A particle in a floor plan of eleven rectangles

· · A B · ·
· · C D · ·
· · E F G H
I J K · · ·

The columns are 2, 2, 1, 4, 2 and 2 wide, and the rows, from the top, 2, 1, 2 and 2 high. Bound the lowest eigenvalue λ of the continuum −∇² in the lettered region, with ψ = 0 on its walls. Where is the coarse lower bound's slack?

Bounds are rounded outwards (lower ones down, upper ones up). Gaps come from the printed bounds.

Enlarging the region lowers λ, so the enclosing 13×7 box gives λ ≥ π²(1/169 + 1/49) ≥ 0.2598. Rounding it into a disc of the same area 43 also lowers it (Faber–Krahn), so λ ≥ 2.4048²π/43 ≥ 0.4225. Along a wall-to-wall chord of length ℓ, the kinetic energy is at least π²/ℓ² per unit probability. Summed over the axis-parallel chords through a point, 1/ℓ² is 1/81 + 1/49 = 130/3969 in E; 1/81 + 1/25 = 106/2025 in F; 1/49 + 1/25 = 74/1225 in A, C and K; 1/25 + 1/25 = 2/25 in B and D; 1/81 + 1/4 = 85/324 in G and H; 1/25 + 1/4 = 29/100 in I and J. So λ ≥ 130π²/3969 ≥ 0.3232.

The inscribed 5×5 rectangle ABCDEF gives λ ≤ 2π²/25 ≤ 0.7896. A better trial state mixes the normalized ground states of two rectangles, each extended by zero: u₁ on ABCDEF (5×5, level 0.7896) and u₂ on EFGH (9×2, level 2.590). Where they overlap, (∫uᵢuⱼ, ∫∇uᵢ·∇uⱼ) is (0.308, 0.160) for u₁u₂. These are rounded to the safe side, and ψ = 25u₁ + u₂ has ∫ψ² ≥ 641.4 and ∫|∇ψ|² ≤ 504.09, so λ ≤ 0.7860.

Hersch's method gives each shared edge its own number p, and adds p∫ψ² over that edge to the energy on one side and −p∫ψ² on the other, which changes nothing in total. Each rectangle then separates into intervals with these Robin coefficients at their ends (∞ at walls), and λ is at least the lowest rectangle's level. The table gives each interval's two coefficients and its ground state, with rounded constants and coordinates measured within the rectangle, and adds up the exact levels, each rounded down.

rectangle | x ends: ground state | y ends: ground state | level ≥
A | (∞, −0.87): sin(0.616x) | (−0.22, ∞): sin(0.613(2−y)) | 0.380 + 0.375 = 0.755
B | (0.87, ∞): sin(0.629(4−x)) | (−0.23, ∞): sin(0.603(2−y)) | 0.395 + 0.363 = 0.758
C | (∞, −0.91): sin(0.515x) | (0.31, 0.22): cos(0.711y − 0.41) | 0.265 + 0.505 = 0.770
D | (0.91, ∞): sin(0.633(4−x)) | (0.14, 0.23): cos(0.598y − 0.23) | 0.401 + 0.357 = 0.758
E | (∞, −0.77): sin(0.812x) | (1.93, −0.31): sin(0.317y + 0.16) | 0.659 + 0.100 = 0.759
F | (0.77, 1.3): sin(0.536(4−x) + 0.39) | (∞, −0.14): sin(0.685y) | 0.286 + 0.468 = 0.754
G | (−1.3, 1.32): sinh(1.30(2−x) + 2.4) | (∞, ∞): sin(πy/2) | −1.690 + 2.467 = 0.777
H | (−1.32, ∞): sinh(1.31(2−x)) | (∞, ∞): sin(πy/2) | −1.706 + 2.467 = 0.761
I | (∞, −1.32): sinh(1.31x) | (∞, ∞): sin(πy/2) | −1.706 + 2.467 = 0.761
J | (1.32, −1.3): sinh(1.30x + 2.4) | (∞, ∞): sin(πy/2) | −1.690 + 2.467 = 0.777
K | (1.3, ∞): sin(2.12(1−x)) | (∞, −1.93): sinh(1.93y) | 4.497 − 3.719 = 0.778

Hence λ ≥ 0.754, set by F. Subdividing tightens this. Each row below uses the optimal p on its grid for the lower bound, and Rayleigh–Ritz with piecewise biquadratic functions for the upper one. Graded parts grow as 1:3:5:… from both ends.

parts per side | numbers p | functions | lower | upper | gap/upper | time
1 | 12 | 25 | 0.758 | 0.781 | 2.9% | 9 ms
2 equal | 68 | 137 | 0.763 | 0.775 | 1.5% | 20 ms
4 equal | 312 | 625 | 0.7678 | 0.7732 | 0.70% | 50 ms
8 equal | 1328 | 2657 | 0.7702 | 0.7727 | 0.32% | 0.1 s
8 graded | 1328 | 2657 | 0.7713 | 0.7725 | 0.16% | 0.1 s
16 graded | 5472 | 10945 | 0.77209 | 0.77241 | 0.041% | 0.6 s

The certificate's 0.754 closes 95% of the gap between Faber–Krahn's 0.4225 and the upper bound 0.77241.

With undivided rectangles, the best p makes all 11 levels equal, and their Lagrange multipliers act as probabilities. On the best trial state the 11 inequalities have a total slack of 0.77241 − 0.758 ≈ 0.014. The shares, uncertified, are:

rectangle | multiplier | trial probability | slack
D | 36.2% | 36.3% | 8.7%
F | 31.7% | 30.9% | 73.4%
B | 27.0% | 27.9% | 0.4%
C | 1.7% | 1.8% | 0.6%
E | 1.4% | 1.5% | 8.6%
A | 1.4% | 1.4% | <0.1%
G | 0.6% | 0.2% | 6.8%
K | <0.1% | <0.1% | 1.4%
the other three together | <0.1% | <0.1% | 0.1%